A parabolic quantum dot with Rashba coupling in a magnetic field

An electron in the continuum plane has H = ½π² + 1.125r² + ½(σ_xπ_y − σ_yπ_x) + ½σ_z, with π = p + 2(−y, x) for a field B = 4, Pauli matrices σ and ħ = m = e = 1. Enclose E, the lowest level with J = L_z + σ_z/2 = 3/2.

Bounds, including intermediate ones, are rounded outwards (lower ones down, upper ones up). Relative gaps and percentages come from the printed numbers.

The Fock–Darwin frequencies are Ω = √(2.25 + 4) = 2.5 and Ω ± B/2 = 4.5 and 0.5. With n₊ and n₋ circular quanta, L_z = n₊ − n₋ and the energy is 2.5 + 4.5n₊ + ½n₋ + ½σ_z. The coupling raises n₊ while turning ↑ to ↓, with the squared element (0.5·4.5)²(n₊ + 1)/2.5 = 2.025(n₊ + 1), and raises n₋ while turning ↓ to ↑, with 0.025(n₋ + 1). The sector is a chain with energies aᵢ and bonds bᵢ from i to i + 1:
i | n₊, n₋, spin | aᵢ | bᵢ²
0 | 1, 0, ↑ | 7.5 | 4.05
1 | 2, 0, ↓ | 11 | 0.025
2 | 2, 1, ↑ | 12.5 | 6.075
3 | 3, 1, ↓ | 16 | 0.05
4 | 3, 2, ↑ | 17.5 | 8.1
5 | 4, 2, ↓ | 21 | 0.075

Read as a gauge field, the coupling costs 0.25, and the diamagnetic inequality gives H ≥ 1.5 − 0.25 − 0.5 = 0.75. Completing a square on each mode instead leaves 2.5 + 0.5 − 0.45 for ↑ and 2.5 − 0.5 − 0.05 for ↓, so H ≥ 1.95.

Cutting the chain gives upper bounds. For lower bounds, Cauchy–Schwarz trades each bond b of the tail for shifts −w and −b²/w of its two sites. If the tail then stays above ε, there are at most as many levels below ε as negative pivots dᵢ = aᵢ − ε − bᵢ²/dᵢ₊₁.

Keep 3 sites, with w alternating between 0.65 and 0.005 from b₂ on. Site 3 becomes 16 − 0.005 − 6.075/0.65 ≥ 6.648846, and site 4 becomes 17.5 − 0.65 − 0.05/0.005 ≥ 6.850000. Every two sites these rise by 1.9 and 0. At ε = 6.582256:
  d₂ = 5.917744 − 0.65 ≈ 5.267744
  d₁ = 4.417744 − 0.025/5.267744 ≈ 4.41299814
  d₀ = 0.917744 − 4.05/4.41299814 ≈ 0.00000058
With no negative pivots, E ≥ 6.582256. The plain cut at ε = 6.582347 has
  d₂ = 5.917653
  d₁ = 4.417653 − 0.025/5.91765 ≈ 4.41342835
  d₀ = 0.917653 − 4.05/4.41342835 ≈ −0.00000096
With one negative pivot, E ≤ 6.582347.

Keep 4 sites, with w alternating between 0.005 and 0.57 from b₃ on. Site 4 becomes 17.5 − 0.57 − 0.05/0.005 ≥ 6.930000000, and site 5 becomes 21 − 0.005 − 8.1/0.57 ≥ 6.784473684. Every two sites these rise by 0 and 1.4. At ε = 6.582257192:
  d₃ = 9.417742808 − 0.005 ≈ 9.4127428
  d₂ = 5.917742808 − 6.075/9.4127428 ≈ 5.27234113
  d₁ = 4.417742808 − 0.025/5.27234113 ≈ 4.41300108143
  d₀ = 0.917742808 − 4.05/4.41300108143 ≈ 0.00000000095
With no negative pivots, E ≥ 6.582257192. The plain cut at ε = 6.582257246 has
  d₃ = 9.417742754
  d₂ = 5.917742754 − 6.075/9.417742754 ≈ 5.272683725
  d₁ = 4.417742754 − 0.025/5.272683725 ≈ 4.41300133553
  d₀ = 0.917742754 − 4.05/4.41300133553 ≈ −0.00000000021
With one negative pivot, E ≤ 6.582257246.

In exact arithmetic, with gaps relative to the oscillator energy 2.5:
sites | first w | lower | upper | relative gap | seconds
1 | 0.92 | 6.57 | 7.51 | 0.38 | 0.03
2 | 0.005 | 6.58221 | 6.58308 | 3.5e-4 | 0.04
3 | 0.65 | 6.582256 | 6.582347 | 3.6e-5 | 0.04
4 | 0.005 | 6.582257192 | 6.582257246 | 2.2e-8 | 0.04

The eigenstate's weights on sites 0 to 3 are about 0.8277, 0.1721, 1.5e-4 and 1.1e-5 (uncertified). They give ⟨σ_z⟩ ≈ 0.656. Second-order perturbation theory from site 0 gives 7.5 − 4.05/3.5 ≈ 6.343, which is below the best lower bound by 9.6% of 2.5.

The lowest level at six values of J:
J | without the coupling | lower | upper
3/2 | 7.5 | 6.58225 | 6.58226
1/2 | 3 | 2.49389 | 2.49390
−1/2 | 2 | 1.97764 | 1.97765
−3/2 | 2.5 | 2.45619 | 2.45620
−5/2 | 3 | 2.93553 | 2.93554
−7/2 | 3.5 | 3.41558 | 3.41559
Of these, J = −1/2 is the lowest. Any other J has n₊ ≥ 2 or n₋ ≥ 4, so its quanta carry at least 2. Completing squares with a share 0.4 of that energy absorbs the coupling, and leaves at least 2.5 + 0.6·2 + min(0.5 − 0.45/0.4, −0.5 − 0.05/0.4) ≥ 3.075, so J = −1/2 is the ground state.